The form factor and mean inverse square radius of a valence electron in Hellmann's pseudopotential, for l = 2

One particle moves in the 3D continuum with H = −½∇² + V, where V = −1/r + exp(−r)/r. Its lowest state with angular momentum l = 2 is ψ, with energy E₀. Enclose the form factor F = ⟨sin(qr)/(qr)⟩ at q = 1/8 and the mean inverse square radius ⟨1/r²⟩, using trial functions that are r² exp(−κr) times a polynomial of n terms. Bounds are rounded outwards. Widths are taken from the printed bounds; other table entries, intermediate steps and diagnostics use unrounded values.

The bound τ is rounded up, except where it multiplies another number. The table's energies E and the margin after “within” are rounded up too.

The core term is positive, so V ≥ −1/r, and the second l = 2 level is at least that Coulomb problem's, β = −1/32.

Take the radial trial function φ = (1 + r/10)g, with g = r² exp(−3r/8). Averages over the density g²r² are [rᵏ exp(−μr)] = (243/1310720)(k + 6)!/(3/4 + μ)^(k + 7). Hφ = hg, with h = −7/(40r) − 13/640 − 9r/1280 + (1/r + 1/10) exp(−r). The squared norm is 1 + 28/15 + 224/225 = 869/225, while [(1 + r/10)h] ≈ −7/320 − 121/3200 − 203/2400 − 7/100 + 729/941192 + 0.0005311198 + 0.0001062240 ≈ −0.212859 and [h²] ≈ 0.0117475. So E ≈ −0.055113, which before rounding leaves the variance σ² ≈ 4.1888×10⁻⁶. By Temple and Eckart, φ's angle to ψ has tan θ ≤ τ = σ/(β − E) = 0.0020467/0.023863 ≈ 0.08577.

Expanding ⟨ψ|A|φ⟩ about either state shows that their means differ by at most τ(Δ + Δ_ψ), where Δ and Δ_ψ are the standard deviations of A in φ and ψ. For A = sin(r/8)/(r/8), φ has ⟨A⟩ ≈ 0.7119 and ⟨A²⟩ ≈ 0.53912, so Δ = 0.1799. The gap limits ψ's spread: Aψ's excited part has the energy ½⟨A′²⟩, so Δ_ψ² ≤ ⟨A′²⟩/(2(β − E)) ≤ 0.2861², as |A′| ≤ 1/16. So ⟨A⟩ ≤ 0.7119 + 0.08577×(0.1799 + 0.2861) ≈ 0.7519, and likewise ⟨A⟩ ≥ 0.671.

For A = 1/r², Hardy's inequality for l = 2 gives A ≤ 8T/25. For l = 2, the kinetic energy T obeys T/2 − 1/r ≥ −1/9, so T ≤ 2(H + 1/9). The error δ = φ − ψ cos θ has ‖δ‖² ≤ τ²/(1 + τ²) = 0.007303 and, by Temple, ⟨δ|H − E₀|δ⟩ = E − E₀ ≤ σ²/(β − E) = 0.000176. So ⟨δ|T|δ⟩ ≤ 2(0.000176 + 0.00730×0.05600) ≈ 0.00117. In φ, ⟨A⟩ = 387/27808 ≈ 0.01392, and since √⟨A⟩ is a norm, cos θ √⟨A⟩ in ψ is within 0.0194 of 0.1180. That gives [0.0097, 0.0190].

Each row takes the round κ with the least τ, in a range set by a numerical estimate of ⟨r⟩, with round coefficients up to n = 2 and Ritz vectors beyond, all evaluated in exact rationals. The times leave out the search:
n | κ | ms | E | σ | τ | F in φ | in ψ | ⟨1/r²⟩ in φ | in ψ
1 | 1/3 | 0.5 | −0.0551004 | 0.00378 | 0.159 | 0.7185 | [0.644, 0.793] | 0.01481 | [0.0074, 0.0254]
2 | 3/8 | 0.8 | −0.0551130 | 0.00205 | 0.0858 | 0.7119 | [0.671, 0.752] | 0.01392 | [0.0097, 0.0190]
3 | no smaller τ found | – | – | – | – | – | – | – | –
4 | 2/5 | 3 | −0.0551339 | 0.00136 | 0.0568 | 0.7123 | [0.685, 0.739] | 0.01421 | [0.0113, 0.0175]
6 | 1/2 | 5 | −0.0551350 | 0.000219 | 0.00916 | 0.7125 | [0.7081, 0.7168] | 0.01421 | [0.01372, 0.01472]
8 | 1/2 | 8 | −0.0551353 | 1.82×10⁻⁵ | 0.000763 | 0.71242 | [0.71205, 0.71278] | 0.014214 | [0.014172, 0.014255]
12 | 2/5 | 16 | −0.0551353 | 1.37×10⁻⁵ | 0.000572 | 0.71242 | [0.71214, 0.71269] | 0.014214 | [0.014182, 0.014245]

The last intervals are 0.077% and 0.44% of their middles wide. Finite differences (uncertified) give F = 0.7124 and ⟨1/r²⟩ = 0.01421, and the rest of the spectrum from −0.031, so β keeps 99% of the gap. The worked φ's true tan θ is 0.018, against 0.086. For F, the true Δ_ψ is 0.184, against the last row's bound of 0.286.